20 spins with all-to-all anisotropic exchange: bounds from sums of squares

20 spins ½ in a fully symmetric state have antiferromagnetic couplings along x and ferromagnetic ones along y, in a field (4, 0, 100). On the 21 states of S = 10, with [S_x, S_y] = iS_z,
H = 2 S_x² − 3 S_y² − 4 S_x − 100 S_z.
Bound the lowest eigenvalue E.

Bounds are rounded outwards (lower ones down, upper ones up). Gaps and percentages come from the printed numbers, unless stated otherwise.

A coherent state along the unit vector n has ⟨S_x²⟩ = 95 n_x² + 5, so ⟨H⟩ = 190 n_x² − 285 n_y² − 40 n_x − 1000 n_z − 5. At n = (0.03, 0, √0.9991), E ≤ −1005.57. At the unrounded minimum the curvatures of ⟨H⟩/S are 43.04 and 138.0, so harmonic fluctuations would lower its −1005.580 by (√138.0 − √43.04)²/4, to −1012.306 (uncertified). With m the projection on the unrounded best n, the states m = 9 and 8 lie 90.5 and 182 above m = 10, and |⟨10|H|8⟩| ≈ 34.4. Mixing m ≥ 8 gives E ≤ −1011.879, m ≥ 6 gives E ≤ −1012.415 and m ≥ 2 gives E ≤ −1012.449.

Berezin–Lieb. H is an integral over coherent-state projectors, which resolve the identity, of a function found by S_x → 11 n_x and S_x² → 11·11.5 n_x² − 5.5. So E is at least that function's minimum on the sphere. The function is 253 n_x² − 379.5 n_y² − 44 n_x − 1100 n_z + 5.5. Adding 550.275 (n² − 1) and completing squares, E ≥ 5.5 − 550.275 − 22²/803.275 − 550²/550.275 ≥ −1095.11.

Real squares. Adding 4.8 times the Casimir S_x² + S_y² + S_z² = 110 gives H + 528 = 6.8 S_x² + 1.8 S_y² + 4.8 S_z² − 4 S_x − 100 S_z. Completing each square, E ≥ −528 − 2²/6.8 − 50²/4.8 ≥ −1049.43. Equality would need the sharp values S_x ≈ 0.294, S_y = 0 and S_z ≈ 10.4, against ΔS_x ΔS_y ≥ |⟨S_z⟩|/2 ≈ 5.2.

Complex squares are positive too, and bring in the commutators:
A = 6.87 S_x + 3.58 iS_y − 1.96, A†A = 47.1969 S_x² + 12.8164 S_y² − 26.9304 S_x − 24.5946 S_z + 3.8416,
B = 4.87 S_z − 0.08 iS_y − 48.21, B†B = 0.0064 S_y² + 23.7169 S_z² − 0.3896 S_x − 469.5654 S_z + 2324.2041.
With 4.87 times the Casimir,
H + 535.7 = 6.87 S_x² + 1.87 S_y² + 4.87 S_z² − 4 S_x − 100 S_z = A†A/6.87 + B†B/4.87 + r S_y² − 1.96²/6.87 − 48.21²/4.87,
where r = 1.87 − 3.58²/6.87 − 0.08²/4.87 ≈ 0.0031 > 0. So E ≥ −535.7 − 1.96²/6.87 − 48.21²/4.87 ≥ −1013.51.

Diagonalization gives E ≤ −1012.44939, which is about 6.87 below the best coherent state's −1005.580. Gaps are shares of that 6.87. The ground state's unrounded moments give ⟨A†A/6.87⟩ ≈ 0.17, ⟨B†B/4.87⟩ ≈ 0.86 and ⟨r S_y²⟩ ≈ 0.027. The harmonic estimate is too high by 2.1%. The best sums of squares of polynomials of degree d in the spin give these bounds, beside the (uncertified) moments of their dual solutions. Each row has its own certificate, which isn't printed, so d = 1 can beat the rounded squares above.
d | operators | E ≥ | gap | ⟨S_x²⟩ | ⟨S_y²⟩ | ⟨S_z²⟩ | ⟨S_x⟩ | ⟨S_z⟩ | time
1 | 4 | −1013.47850 | 15% | 2.66 | 9.48 | 97.86 | 0.29 | 9.89 | 30 ms
2 | 9 | −1012.44942 | 0.00044% | 2.92 | 8.65 | 98.43 | 0.29 | 9.91 | 70 ms
exact | – | −1012.44940 | – | 2.92 | 8.65 | 98.43 | 0.29 | 9.91 | –

For other spins, with the linear terms multiplied by S/10, the energy, that scale and each method's gap are below. The row S = 10 uses the figures above, and the others unrounded ones.
S | E ≤ | scale | Berezin–Lieb | real squares | d = 1 | d = 2
5/2 | −65.11 | 1.32 | 1564% | 671% | 67% | ≤0.01%
5 | −255.78 | 3.14 | 1319% | 581% | 31% | ≤0.01%
10 | −1012.44 | 6.87 | 1203% | 538% | 15% | 0.00044%
20 | −4026.71 | 14.4 | 1146% | 517% | 7.4% | ≤0.01%
40 | −16058.71 | 29.5 | 1118% | 505% | 3.7% | ≤0.01%